Weighted clusters for the spin-3/2 Heisenberg model on the anisotropic triangular lattice, J = (1, 0.5)

Spins 3/2 sit on the infinite anisotropic triangular lattice. Its 2D cell has one site (A), and A(0,1) is A shifted by (0,1) cells. Each cell's three bonds form two symmetry classes:
class 1, J₁ = 1: A–A(0,1), A–A(1,−1) (making a connected net)
class 2, J₂ = 0.5: A–A(1,0) (making chains)
H = Σ J Sᵢ·Sⱼ counts each bond once, with ħ = 1. Bound the ground-state energy per site, e.

Bounds are rounded outwards (lower ones down, upper ones up), and a tiny safety margin can shift even round values. Gaps and percentages come from the printed numbers.

Let c₁, c₂ be the means of ⟨S·S⟩ over each class. Then e = 2c₁ + 0.5 c₂. Adding angular momenta shows 4c₁ ≥ −21/2 on a four-arm star (A, A(0,1), A(0,−1), A(1,−1), A(−1,1)) and 2c₁ + c₂ ≥ −21/4 on a triangle (A, A(1,0), A(0,1)). Multiplying by 0.25 and 0.5 and summing gives e ≥ −5.2500.

Any state bounds e from above. These repeat a unit along the given cell vectors, perhaps with commuting or disjoint gates on top, so that interval arithmetic can evaluate them on the infinite lattice.
optimized unit | repeated by | e ≤
two unentangled spins | (1,0) (1,−2) | −3.375 + 10⁻⁶
two spins with 6 commuting gates exp(−iθSᶻSᶻ), one a bond, in local axes | (1,0) (1,−2) | −3.8215
one 8-site cluster | (2,0) (2,−4) | −3.7299
one 8-site cluster joined by four 2-site gates | (2,0) (2,−4) | −3.8731

For Anderson's cluster bound, spread one cell's total couplings, 2 for c₁ and 0.5 for c₂, over the matching terms in a cluster, to make an operator W. Averaged over its symmetry copies, ⟨W⟩ = e in the ground state, so e ≥ λ for its lowest eigenvalue λ. The weights can be tuned, and other terms added with weights that cancel over equivalent places, since neither changes that average. These are five of 24 clusters tried with tuned weights, each the best trade-off of bound and simplicity in its size range, except IV, picked as a weaker contrast:
I, a triangle: A, A(1,0), A(0,1)
II, A with four of its six neighbours: A, A(0,1), A(0,−1), A(1,−1), A(−1,1)
III, a triangle with three of its nine neighbours: A, A(1,0), A(0,1), A(1,−1), A(0,2), A(−1,2)
IV, a class-2 bond with four of its eight neighbours: A, A(1,0), A(0,−1), A(1,1), A(−1,1), A(2,−1)
V, a class-2 bond with two of its eight neighbours and four further sites: A, A(1,0), A(0,1), A(1,−1), A(0,2), A(1,−2), A(−1,2), A(2,−2)

The table has certified lower bounds on e, with the number of free weights in brackets. The gap is from a row's best bound to the best trial state's energy, relative to that energy's magnitude, 3.8731.
cluster | sites | bonds by class | equal weights | tuned weights | added pair terms | added four-site terms | gap | seconds
I | 3 | 2+1 | −4.8751 | none free | none free | not run | 26% | <0.1
II | 5 | 4+2 | −4.1251 | none free | none free | none free | 6.5% | <0.1
III | 6 | 6+2 | −4.5694 | −4.1251 (3) | −4.1251 (8) | −4.1251 (11) | 6.5% | 0.6
IV | 6 | 4+1 | −6.9636 | none free | none free | none free | 80% | <0.1
V | 8 | 8+3 | −4.3293 | −4.0809 (2) | −4.0798 (6) | not run | 5.3% | 10
On V, tuned weights close 54% of the gap from −4.3293 and added pair terms 0.24%. The 5 sites of II beat the 6 of IV by 2.8385.

Number the sites of V from 1 to 8. Each row's terms share its weight evenly.
for | terms | equal weight | mean in a ground state of that W | tuned weight
c₁ | 1–3, 1–4, 2–3, 2–4 | 1 | −2.628 | 1.079
c₁ | 3–5, 3–7, 4–6, 4–8 | 1 | −1.826 | 0.921
c₂ | 1–2 | 1/6 | 2.250 | 0.274
c₂ | 5–7, 6–8 | 1/3 | −0.750 | 0.226
Equal weights let c₁ be −2.628 on 1–3 but −1.826 on the equivalent 3–5. Tuning gives these two terms the weights 0.27 and 0.23, and both means become −2.603 in a mixture of the tuned W's lowest states. For total Sᶻ = 4, 5, 6, 7, 8, W's lowest levels are −4.0808, −4.0808, −4.0808, −2.9294, −1.6105, and no other sector goes below the least of them. With these rounded weights, interval Cholesky factorization proves W ≥ −4.0809, so e ≥ −4.0809.

The best lower bound is the table's entry for V with added pair terms, whose certificate isn't printed. So −4.0798 ≤ e ≤ −3.8731, which is 0.4981 to 0.7048 below the unentangled state's −3.375. Diagonalizing 10 sites with periods (4,−2) (1,2) gives an uncertified −4.0962, which the lower bound rules out for the infinite lattice.
uncertified mean | optimum of cluster V | best trial state | difference × coefficient in e
c₁ | −2.5541 | −2.4329 | 0.2424
c₂ | 2.0569 | 1.9851 | −0.0359
The last column adds up to 0.2065, which differs from cluster V's gap of 0.2067 owing to rounding.

Reusing cluster II, without added terms, at other values of J₂ gives these bounds, beside its uncertified means:
J₂ | e ≥ | c₁ | c₂
−0.1 | −5.4751 | −2.62 | 2.25
0.1 | −5.0251 | −2.62 | 2.25
0.3 | −4.5751 | −2.62 | 2.25
0.7 | −4.2751 | −1.88 | −0.75
0.9 | −4.7251 | −1.12 | −2.75
1.3 | −5.8251 | −1.12 | −2.75
Used as a trial state at another J₂, the original ground state has energy e + (c₂)(J₂ − 0.5), which can't be below that row's bound. Since e ≤ −3.8731, J₂ = 0.7 gives c₂ ≥ (−4.2751 + 3.8731)/0.2 ≥ −2.010.